Magnetization steps of spins 1/2 on a ring of 8 with a dangling site on each vertex

All 16 sites have spin s = 1/2. H = Σ J Sᵢ·Sⱼ over 16 bonds:
J = 1 on 1–2, 1–8, 1–9, 2–3, 2–10, 3–4, 3–11, 4–5, 4–12, 5–6, 5–13, 6–7, 6–14, 7–8, 7–15, 8–16
Bound the lowest energy E(S) of each total spin. With M the total Sᶻ, which M are provably the ground state's in H − hM?

Bounds on E(S) are rounded outwards (lower ones down, upper ones up), and the largest ε is rounded up. Gaps, steps and percentages come from the printed numbers.

The polarized state has E(8) = 16×0.25 = 4. A magnon Σ uᵢS⁻ᵢ lowers this by ε if εuᵢ = Σⱼ J sⱼ(uᵢ − uⱼ). Here Σⱼ J sⱼ is 1.5 on {1…8} and 0.5 on {9…16}, which leads to ε(ε − 1)(ε² − 2ε + 1/2)²(ε² − 3ε + 1)(ε⁴ − 4ε³ + (9/2)ε² − (3/2)ε + 1/8)² = 0. The largest ε is the top root of ε² − 3ε + 1, just under 2.6181. Magnons are bosons whose hard cores and SᶻSᶻ repulsion (J > 0) only raise the energy, so E(8 − k) ≥ 4 − 2.6181k, and ε is the saturation field.

For S = 5, split H − M into solvable pieces and their symmetry images, whose minima add up to a lower bound. S(A) sums the spins on the sites A, and a ⊗ b → c gives the sizes of two spins and of their sum. M′ is a piece's own M:
  S₁·S₉ − M′ is least at 1/2 ⊗ 1/2 → 0: −0.75 − 1×0 = −0.75; likewise S₂·S₁₀, S₃·S₁₁, S₄·S₁₂, S₅·S₁₃, S₆·S₁₄, S₇·S₁₅ and S₈·S₁₆
  0.5 S₁·S(2,8) is least at 1/2 ⊗ 1 → 1/2: 0.5×(−1) = −0.5 [8 images]
Bonds in several pieces get their full J: 2×0.5 = 1 on 1–2 (and bonds equivalent by symmetry). The pieces' fields total 1 on every site. The sum is −8×0.75 − 8×0.5 = −10, so at M = S, E(S) ≥ −10 + S.

A moment bound minimizes ⟨H⟩ requiring only ⟨O†O⟩ ≥ 0 for spin polynomials O of a given degree (at degree 3, scalars and vectors on connected sites), and that S² acts as S(S+1) in the moments used. From degree 2 it also uses two facts about a sector's lowest state: ⟨[H, Sᵢ·Sⱼ×Sₖ]⟩ = 0, and ⟨[O, [H, O]]⟩ ≥ 0 for O = Σ c Sᵢ·Sⱼ. At S = 5 the sizes are 13 (<0.1 s), 402 (0.8 s) and 577 (1 s) moments. Certified bounds on E(S), with the pieces retuned for each S:
S | multiplets | magnons ≥ | pieces ≥ | degree 1 ≥ | degree 2 ≥ | degree 3 ≥ | trial ≤
7 | 15 | 1.381 | 1.000 | −7.270 | 1.381 | 1.381 | 1.382
6 | 104 | −1.237 | −2.000 | −8.698 | −1.112 | −1.062 | −1.051
5 | 440 | −3.855 | −5.000 | −9.791 | −3.164 | −3.096 | −3.058
4 | 1260 | −6.473 | −6.000 | −10.607 | −4.577 | −4.499 | −4.433
3 | 2548 | −9.091 | −6.500 | −11.201 | −5.491 | −5.403 | −5.296
2 | 3640 | −11.709 | −7.000 | −11.613 | −6.135 | −6.047 | −5.941
1 | 3432 | −14.327 | −7.500 | −11.874 | −6.597 | −6.525 | −6.453
0 | 1430 | −16.945 | −8.000 | −12.001 | −6.887 | −6.878 | −6.877

Relative to the spectrum's width, about 4 + 6.877 = 10.877, the worst gaps to the trial energies are 93% for magnons (at S = 0), 18% for pieces (at S = 5), 80% for degree 1 (at S = 7), 1.8% for degree 2 (at S = 3) and 0.98% for degree 3 (at S = 3).

M = S is lowest wherever its trial energy − hS is below the lower bound − hS′ of every other spin S′. That proves these steps below saturation:
  M = 0 between h = 0 and −6.525 + 6.877 = 0.352
  M = 3 between h = −5.296 + 6.047 = 0.751 and −4.499 + 5.296 = 0.797
  M = 4 between h = −4.433 + 5.403 = 0.97 and −3.096 + 4.433 = 1.337
  M = 5 between h = −3.058 + 4.499 = 1.441 and −1.062 + 3.058 = 1.996
  M = 6 between h = −1.051 + 3.096 = 2.045 and 1.381 + 1.051 = 2.432
  M = 7 between h = 1.382 + 1.062 = 2.444 and 4 − 1.382 = 2.618
The widest of these, at 5/8 of the full M, spans 21% of the saturation field. The table leaves M = 1 and 2 undecided. The graph is bipartite, so Lieb–Mattis gives S = 0 at h = 0 without any numerics.